A parabolic quantum dot with Rashba coupling in a magnetic field

An electron in the continuum plane has H = ½π² + ½r² + (σ_xπ_y − σ_yπ_x) − 0.25σ_z, with π = p + 0.75(−y, x) for a field B = 1.5, Pauli matrices σ and ħ = m = e = 1. Enclose E, the lowest level with J = L_z + σ_z/2 = −3/2.

Bounds, including intermediate ones, are rounded outwards (lower ones down, upper ones up). Relative gaps come from the printed numbers.

The Fock–Darwin frequencies are Ω = √(1 + 0.5625) = 1.25 and Ω ± B/2 = 2 and 0.5. With n₊ and n₋ circular quanta, L_z = n₊ − n₋ and the energy is 1.25 + 2n₊ + ½n₋ − 0.25σ_z. The coupling raises n₊ while turning ↑ to ↓, with the squared element (1·2)²(n₊ + 1)/1.25 = 3.2(n₊ + 1), and raises n₋ while turning ↓ to ↑, with 0.2(n₋ + 1). The sector is a chain with energies aᵢ and bonds bᵢ from i to i + 1:
i | n₊, n₋, spin | aᵢ | bᵢ²
0 | 0, 1, ↓ | 2 | 0.4
1 | 0, 2, ↑ | 2 | 3.2
2 | 1, 2, ↓ | 4.5 | 0.6
3 | 1, 3, ↑ | 4.5 | 6.4
4 | 2, 3, ↓ | 7 | 0.8
5 | 2, 4, ↑ | 7 | 9.6
6 | 3, 4, ↓ | 9.5 | 1
7 | 3, 5, ↑ | 9.5 | 12.8
8 | 4, 5, ↓ | 12 | 1.2
9 | 4, 6, ↑ | 12 | 16

Read as a gauge field, the coupling costs 1, and the diamagnetic inequality gives H ≥ 1 − 1 − 0.25 = −0.25. Completing a square on each mode instead leaves 1.25 − 0.25 − 1.6 for ↑ and 1.25 + 0.25 − 0.4 for ↓, so H ≥ −0.6.

Cutting the chain gives upper bounds. For lower bounds, Cauchy–Schwarz trades each bond b of the tail for shifts −w and −b²/w of its two sites. If the tail then stays above ε, there are at most as many levels below ε as negative pivots dᵢ = aᵢ − ε − bᵢ²/dᵢ₊₁.

Keep 4 sites, with w alternating between 1.3 and 0.17 from b₃ on. Site 4 becomes 7 − 0.17 − 6.4/1.3 ≥ 1.906, and site 5 becomes 7 − 1.3 − 0.8/0.17 ≥ 0.994. Every two sites these rise by 0.038 and 1.3. At ε = 0.761:
  d₃ = 3.739 − 1.3 ≈ 2.439
  d₂ = 3.739 − 0.6/2.439 ≈ 3.4929975
  d₁ = 1.239 − 3.2/3.4929975 ≈ 0.3228814
  d₀ = 1.239 − 0.4/0.3228814 ≈ 0.00016
With no negative pivots, E ≥ 0.761. The plain cut at ε = 0.776 has
  d₃ = 3.724
  d₂ = 3.724 − 0.6/3.724 ≈ 3.56288
  d₁ = 1.224 − 3.2/3.56288 ≈ 0.32585
  d₀ = 1.224 − 0.4/0.32585 ≈ −0.0036
With one negative pivot, E ≤ 0.776.

Keep 8 sites, with w alternating between 1.3 and 0.13 from b₇ on. Site 8 becomes 12 − 0.13 − 12.8/1.3 ≥ 2.02384615, and site 9 becomes 12 − 1.3 − 1.2/0.13 ≥ 1.46923076. Every two sites these rise by 0.038 and 0.96. At ε = 0.76485108:
  d₇ = 8.73514892 − 1.3 ≈ 7.43515
  d₆ = 8.73514892 − 1/7.43515 ≈ 8.6006526
  d₅ = 6.23514892 − 9.6/8.6006526 ≈ 5.11895455
  d₄ = 6.23514892 − 0.8/5.11895455 ≈ 6.078867009
  d₃ = 3.73514892 − 6.4/6.078867009 ≈ 2.6823211495
  d₂ = 3.73514892 − 0.6/2.6823211495 ≈ 3.5114620583
  d₁ = 1.23514892 − 3.2/3.5114620583 ≈ 0.3238476025
  d₀ = 1.23514892 − 0.4/0.3238476025 ≈ 0.000000051
With no negative pivots, E ≥ 0.76485108. The plain cut at ε = 0.76485129 has
  d₇ = 8.73514871
  d₆ = 8.73514871 − 1/8.735 ≈ 8.62067
  d₅ = 6.23514871 − 9.6/8.62067 ≈ 5.121546
  d₄ = 6.23514871 − 0.8/5.121546 ≈ 6.078945876
  d₃ = 3.73514871 − 6.4/6.078945876 ≈ 2.682334599
  d₂ = 3.73514871 − 0.6/2.682334599 ≈ 3.5114629699
  d₁ = 1.23514871 − 3.2/3.5114629699 ≈ 0.3238476291
  d₀ = 1.23514871 − 0.4/0.3238476291 ≈ −0.000000058
With one negative pivot, E ≤ 0.76485129.

In exact arithmetic, with gaps relative to the oscillator energy 1.25:
sites | first w | lower | upper | relative gap | seconds
1 | 1.6 | 0.3 | 2.1 | 1.4 | 0.02
2 | 1.3 | 0.44 | 1.37 | 0.74 | 0.04
3 | 0.25 | 0.760 | 0.802 | 0.034 | 0.04
4 | 1.3 | 0.761 | 0.776 | 0.012 | 0.04
5 | 0.17 | 0.76481 | 0.76522 | 3.3e-4 | 0.03
6 | 1.3 | 0.764836 | 0.764919 | 6.6e-5 | 0.04
8 | 1.3 | 0.76485108 | 0.76485129 | 1.7e-7 | 0.03
10 | 1.3 | 0.76485111387 | 0.76485111413 | 2.1e-10 | 0.04

The eigenstate's weights on sites 0 to 7 are about 0.1695, 0.6463, 0.1677, 0.0140, 0.0024, 7.4e-5, 9.6e-6 and 1.7e-7 (uncertified). They give ⟨σ_z⟩ ≈ 0.321.

The lowest level at six values of J:
J | without the coupling | lower | upper
3/2 | 3 | 1.40674 | 1.40675
1/2 | 1 | 0.04930 | 0.04931
−1/2 | 1.5 | 0.39205 | 0.39206
−3/2 | 2 | 0.76485 | 0.76486
−5/2 | 2.5 | 1.15498 | 1.15499
−7/2 | 3 | 1.55679 | 1.55680
Of these, J = 1/2 is the lowest.